Effective mass along ∇x from the ground state's density, in a hexagonal lattice with plane group p3

In the infinite continuum, H = −∇² + (∇²√ρ)/√ρ has ground state √ρ, where

ρ = 1 − 0.15 C₁ − 0.1 C₂
C₁ = sin 2x − sin 2y − sin(2x − 2y)
C₂ = sin(3x − y) − sin(2x − 3y) − sin(x + 2y)

The coordinates are the phases of the reciprocal basis vectors, in which ∇² = ∂x² + ∂x∂y + ∂y². For small k along ∇x the lowest band is φ|k|². Bound φ = m/m*, which is also a mean-field condensate's superfluid fraction at this density.

Bounds are rounded outwards (lower ones down, upper ones up). Percentages come from the printed numbers.

For periodic u, the state √ρ exp(iκ(x + u)) has energy κ²J, where J = ⟨ρ|∇(x + u)|²⟩ is a mean over the cell. The best u is exact to order κ², so φ = min J. Subdividing the cell proves 0.47 ≤ ρ ≤ 1.53, so φ ≥ 0.47. By Cauchy–Schwarz, any conserved current also gives a lower bound. A uniform one gives φ ≥ 1/⟨1/ρ⟩ ≥ 0.94. At fixed x, ρ averages to 1 − 0.15 sin 2x, so the best u(x) gives the harmonic mean of that, φ ≤ 0.989.

Any u has a residual r = ∇·ρ∇(x + u), and correcting it would lower J by exactly ⟨r (−∇·ρ∇)⁻¹ r⟩. Replacing ρ there by its extremes puts the minimum between J − R/0.47 and J − R/1.53, where R = ⟨r (−∇²)⁻¹ r⟩. These 38 waves are needed, with −∇²f = tf:

wave | t | mean square
f₁ = cos 2x | 4 | 1/2
f₂ = cos(2x − 2y) | 4 | 1/2
f₃ = cos 2y | 4 | 1/2
f₄ = cos(3x − y) | 7 | 1/2
f₅ = cos(2x − 3y) | 7 | 1/2
f₆ = cos(x + 2y) | 7 | 1/2
f₇ = sin x | 1 | 1/2
f₈ = sin(x − y) | 1 | 1/2
f₉ = sin y | 1 | 1/2
f₁₀ = sin(x + y) | 3 | 1/2
f₁₁ = sin(x − 2y) | 3 | 1/2
f₁₂ = sin 2x | 4 | 1/2
f₁₃ = sin(2x − 2y) | 4 | 1/2
f₁₄ = sin 2y | 4 | 1/2
f₁₅ = sin(3x − y) | 7 | 1/2
f₁₆ = sin(2x − 3y) | 7 | 1/2
f₁₇ = sin(x + 2y) | 7 | 1/2
f₁₈ = sin 3x | 9 | 1/2
f₁₉ = sin(3x − 3y) | 9 | 1/2
f₂₀ = sin 3y | 9 | 1/2
f₂₁ = sin(4x − 2y) | 12 | 1/2
f₂₂ = sin(2x + 2y) | 12 | 1/2
f₂₃ = sin(2x − 4y) | 12 | 1/2
f₂₄ = sin(4x − 3y) | 13 | 1/2
f₂₅ = sin(3x + y) | 13 | 1/2
f₂₆ = sin(x − 4y) | 13 | 1/2
f₂₇ = sin 4x | 16 | 1/2
f₂₈ = sin(4x − 4y) | 16 | 1/2
f₂₉ = sin(5x − 3y) | 19 | 1/2
f₃₀ = sin(3x + 2y) | 19 | 1/2
f₃₁ = sin(5x − y) | 21 | 1/2
f₃₂ = sin(5x − 4y) | 21 | 1/2
f₃₃ = sin(4x + y) | 21 | 1/2
f₃₄ = sin(4x − 5y) | 21 | 1/2
f₃₅ = sin(x + 4y) | 21 | 1/2
f₃₆ = sin(x − 5y) | 21 | 1/2
f₃₇ = sin(6x − 2y) | 28 | 1/2
f₃₈ = sin(2x + 4y) | 28 | 1/2

∇x·∇C₁ = 2 f₁ − f₂ − f₃ and ∇x·∇C₂ = 2.5 f₄ − 0.5 f₅ − 2 f₆. So u = 0 has r = −0.3 f₁ + 0.15 f₂ + 0.15 f₃ − 0.25 f₄ + 0.05 f₅ + 0.2 f₆ and R = 0.3²×(1/2)/4 + 0.15²×(1/2)/4 + 0.15²×(1/2)/4 + 0.25²×(1/2)/7 + 0.05²×(1/2)/7 + 0.2²×(1/2)/7 ≈ 0.024375, giving 0.948 ≤ φ ≤ 0.985. Next vary u in f₁, f₂, f₄ and f₆.

−∇·(C₁∇f₁) = f₁₃ + f₁₄ − 3 f₂₁ − 3 f₂₂ + 4 f₂₇
−∇·(C₂∇f₁) = −(1/2) f₈ + (3/2) f₂₀ − (5/2) f₂₄ − 4 f₃₀ + (9/2) f₃₁
−∇·(C₁∇f₂) = −f₁₂ + f₁₄ + 3 f₂₁ + 3 f₂₃ − 4 f₂₈
−∇·(C₂∇f₂) = −(1/2) f₉ − (3/2) f₁₈ + (5/2) f₂₆ + 4 f₂₉ − (9/2) f₃₄
−∇·(C₁∇f₄) = −f₈ + (3/2) f₁₀ + 3 f₁₉ − 4 f₂₅ − (11/2) f₂₉ + 6 f₃₁
−∇·(C₂∇f₄) = (7/4) f₁₆ + (7/4) f₁₇ − (21/4) f₃₂ − (21/4) f₃₃ + 7 f₃₇
−∇·(C₁∇f₆) = f₇ + (3/2) f₁₁ − 3 f₁₈ − 4 f₂₆ + (11/2) f₃₀ − 6 f₃₅
−∇·(C₂∇f₆) = −(7/4) f₁₅ + (7/4) f₁₆ + (21/4) f₃₃ − (21/4) f₃₆ − 7 f₃₈

With coefficients c₁, c₂, c₄ and c₆, J = 1 + 0.3 c₁ − 0.15 c₂ + 0.25 c₄ − 0.2 c₆ + 2 c₁² + 2 c₂² + 3.5 c₄² + 3.5 c₆². Near its minimum, u = −0.075 f₁ + 0.037 f₂ − 0.036 f₄ + 0.029 f₆ has J ≈ 0.97862 and
r = 0.002 f₂ + 0.15 f₃ + 0.002 f₄ + 0.05 f₅ − 0.003 f₆ + 0.00435 f₇ + 0.00915 f₈ − 0.00185 f₉ − 0.0081 f₁₀ + 0.006525 f₁₁ − 0.00555 f₁₂ − 0.01125 f₁₃ − 0.0057 f₁₄ − 0.005075 f₁₅ − 0.001225 f₁₆ − 0.0063 f₁₇ − 0.0186 f₁₈ − 0.0162 f₁₉ − 0.01125 f₂₀ + 0.0504 f₂₁ + 0.03375 f₂₂ + 0.01665 f₂₃ + 0.01875 f₂₄ + 0.0216 f₂₅ − 0.00815 f₂₆ − 0.045 f₂₇ − 0.0222 f₂₈ + 0.0445 f₂₉ + 0.053925 f₃₀ − 0.06615 f₃₁ + 0.0189 f₃₂ + 0.034125 f₃₃ − 0.01665 f₃₄ − 0.0261 f₃₅ − 0.015225 f₃₆ − 0.0252 f₃₇ − 0.0203 f₃₈.
Then R ≈ 0.00373 (its largest parts being 75% from f₃, 4.8% from f₅ and 2.8% from f₂₁), so 0.9706 ≤ φ ≤ 0.9762. The best u has the symmetry of ∇x·∇ρ, and all such waves up to a cutoff give:

symmetrized waves in u | J ≤ | φ ≥ | φ ≤ | width/(1 − φ) | time
30 with t ≤ 7 | 0.9756 | 0.9739 | 0.9751 | 4.7% | 6 ms
72 with t ≤ 19 | 0.97496 | 0.97441 | 0.97479 | 1.5% | 2 ms
162 with t ≤ 43 | 0.9746778 | 0.9746682 | 0.9746749 | 0.026% | 8 ms
336 with t ≤ 91 | 0.97467266 | 0.97467250 | 0.97467261 | 0.00043% | 17 ms

So 1.02598553 ≤ m*/m ≤ 1.02598566. Second order in ρ − 1 gives 1 − 0.024375, which is provably too high, by about 3.8% of 1 − φ.

Changing the modulation gives:

ρ | second order | certified φ
1 − 0.075 C₁ − 0.05 C₂ | 0.9939 | [0.9938, 0.9939]
1 − 0.1 C₂ | 0.9925 | [0.9924, 0.9925]
1 − 0.15 C₁ | 0.9831 | [0.9827, 0.9828]